Onsager's lower bound for Bk¹⁵⁺

The berkelium ion Bk¹⁵⁺ has 82 electrons and a fixed nucleus, with H = Σᵢ(−½∇ᵢ² − 97/rᵢ) + W (continuum, nonrelativistic, atomic units), where W sums 1/rᵢⱼ over 3321 pairs. Bound its lowest energy E by replacing W with a one-electron potential.

Bounds are rounded outwards (lower ones down, upper ones up). Gaps and percentages come from the printed numbers.

The Hartree–Fock determinant [Xe] 4f¹⁴ 5d¹⁰ 5f⁴ ⁵I gives E ≤ −29037. Its repulsion, 10010, is a spherical Hartree energy of 10472 less X = 462 for exchange and self-interaction. Dropping W leaves hydrogenic shells with 2, 8, 18, 32 and 22 electrons, so E ≥ −97²(2/2 + 8/8 + 18/18 + 32/32 + 22/50) ≥ −41776.

Smear each electron into a unit cloud ∝ exp(−|x − xᵢ|²/s²). By Newton's theorem two clouds repel by at most 1/rᵢⱼ, and the 82 clouds minus any screening charge σ have positive Coulomb energy, a square that we drop. If σ is a sum of Gaussians with charges q and radii a,

W ≥ Σᵢu(rᵢ) − D,  u(r) = Σq erf(r/√(a² + s²))/r − 1/(√(2π)s),  D = ΣΣqq′/√(π(a² + a′²)).

The electrons are now independent, so E is at least the sum of the 82 lowest levels of −½∇² − 97/r + u, less D. One Gaussian, with q = 65.2, a = 0.19 and s = 0.052, makes u = 65.2 erf(r/√0.038804)/r − 1/(0.052√(2π)) and D = 65.2²/(0.19√(2π)) ≤ 8925.90. Sturm counts bound the levels from below, per electron: 1s² −4339.72, 2s² −824.04, 2p⁶ −820.22, 3s² −217.78, 3p⁶ −211.14, 3d¹⁰ −196.87, 4s² −76.76, 4p⁶ −71.95, 4d¹⁰ −61.63, 4f¹⁴ −44.39, 5s² −43.80, 5p⁶ −41.75, 5d¹⁰ −37.63, 5f⁴ −31.20, so E ≥ −21582.12 − 8925.90 ≥ −30509.

Mean radii run from 0.016 to 0.89, so let each electron take, at each r, the allowed s that makes u largest. Each row refits the parameters (the first four rows start from the later ones), and its gap is measured from −29037.

Gaussians in σ | total charge | allowed widths | E ≥ | gap | gap/X | seconds
1 | 65.2 | 0.052 | −30509 | 1472 | 3.19 | 0.6
5 | 81.83 | 0.041 | −29963 | 926 | 2.00 | 0.6
4 | 81.9 | 0.024, 0.082 | −29648 | 611 | 1.32 | 0.7
5 | 81.82 | 0.018, 0.044, 0.11 | −29569 | 532 | 1.15 | 0.9
1 | 64.3 | all | −30246 | 1209 | 2.62 | 0.3
2 | 76.1 | all | −29575 | 538 | 1.16 | 0.4
3 | 80.2 | all | −29499 | 462 | 1.00 | 1
4 | 81.6 | all | −29485 | 448 | 0.970 | 1
5 | 81.9 | all | −29483 | 446 | 0.965 | 2

Of the first row's gap, more Gaussians alone remove 37%, free widths alone 18%, and both 70%.

With the single width 0.041, (q, a) = (0.73, 0.04), (4.6, 0.05), (14.5, 0.094), (33.8, 0.24), (28.2, 0.63) gives D ≤ 9915.77 and, per electron, the lower bounds 1s² −4257.24, 2s² −771.54, 2p⁶ −759.97, 3s² −207.84, 3p⁶ −198.37, 3d¹⁰ −176.95, 4s² −66.54, 4p⁶ −61.66, 4d¹⁰ −51.55, 4f¹⁴ −36.78, 5s² −28.73, 5p⁶ −26.71, 5d¹⁰ −22.89, 6s² −18.61, 5f² −18.20, so E ≥ −20046.48 − 9915.77 ≥ −29963.

The last row's (q, a) = (1.5, 0.014), (5.2, 0.039), (13.9, 0.096), (32.6, 0.24), (28.7, 0.61) gives D ≤ 10379.86 (the unrounded sum of self-energies near 64.1, 277, 803, 1767, 539 and cross terms near 212, 243, 230, 79.6, 787, 787, 276, 1978, 729, 1611). At a few radii, with one term for each Gaussian and the smeared electron's self-energy last, adding the terms as rounded:

r | best s | u(r) | screened charge 97 − ru
0.01 | 0.011 | 86 + 142 + 162 + 153 + 53 − 36 = 560 | 91.4
0.03 | 0.016 | 48 + 119 + 156 + 152 + 53 − 25 = 503 | 81.9
0.1 | 0.035 | 15.0 + 51.6 + 115.9 + 143.5 + 52.5 − 11.4 = 367.1 | 60.3
0.3 | 0.083 | 5.0 + 17.3 + 46.3 + 98.4 + 48.7 − 4.8 = 210.9 | 33.7
1 | 0.31 | 1.50 + 5.20 + 13.90 + 32.59 + 27.59 − 1.29 = 79.49 | 17.5

Its lowest levels, beside those of the bare nucleus:

subshell | electrons | −97²/2n² | level ≥ | running sum
1s | 2 | −4705 | −4161.07 | −8322.14
2s | 2 | −1176 | −743.61 | −9809.36
2p | 6 | −1176 | −722.92 | −14146.88
3s | 2 | −523 | −200.43 | −14547.74
3p | 6 | −523 | −189.83 | −15686.72
3d | 10 | −523 | −169.56 | −17382.32
4s | 2 | −294 | −60.61 | −17503.54
4p | 6 | −294 | −55.52 | −17836.66
4d | 10 | −294 | −45.86 | −18295.26
4f | 14 | −294 | −32.32 | −18747.74
5s | 2 | −188 | −21.42 | −18790.58
5p | 6 | −188 | −19.29 | −18906.32
5d | 10 | −188 | −15.43 | −19060.62
5f | 4 | −188 | −10.62 | −19103.10

So E ≥ −19103.10 − 10379.86 ≥ −29483, and the gap of 446 is 1.5% of the upper bound's size and 4.5% of the repulsion. Deleting each Gaussian in turn, without refitting, costs 60, 349, 1143, 2314 and 600.

Evaluating each step in the determinant splits the gap (uncertified):

source | first row | last row
smearing | 611 | 193
square: clouds about their spherical mean | 343 | 248
square: that mean minus σ | 433 | 1
the rest: orbital relaxation, mesh and rounding | 85 | 4

The hole energy, u minus the potential of σ, stands in for exchange. Per electron:

orbital | ⟨r⟩ | s there | exchange | hole energy | ratio
1s | 0.016 | 0.012 | −34.2 | −52.7 | 1.5
2s | 0.065 | 0.026 | −14.4 | −25.0 | 1.7
2p | 0.055 | 0.024 | −14.3 | −27.7 | 1.9
3s | 0.16 | 0.050 | −7.48 | −13.5 | 1.8
3p | 0.15 | 0.048 | −7.35 | −14.3 | 1.9
3d | 0.13 | 0.043 | −7.22 | −15.1 | 2.1
4s | 0.34 | 0.093 | −4.08 | −7.41 | 1.8
4p | 0.34 | 0.093 | −3.92 | −7.53 | 1.9
4d | 0.33 | 0.091 | −3.67 | −7.57 | 2.1
4f | 0.32 | 0.088 | −3.26 | −7.52 | 2.3
5s | 0.68 | 0.20 | −1.89 | −3.62 | 1.9
5p | 0.71 | 0.21 | −1.74 | −3.53 | 2.0
5d | 0.76 | 0.22 | −1.43 | −3.27 | 2.3
5f | 0.89 | 0.27 | −1.15 | −2.71 | 2.4

Summed over the determinant's electrons, hole energies overshoot exchange by 37, 102, 133, 127 and 39 in shells n = 1, 2, 3, 4 and 5. The gap is 45 times the 5f orbital's binding energy, 9.96, far too coarse for ionization energies.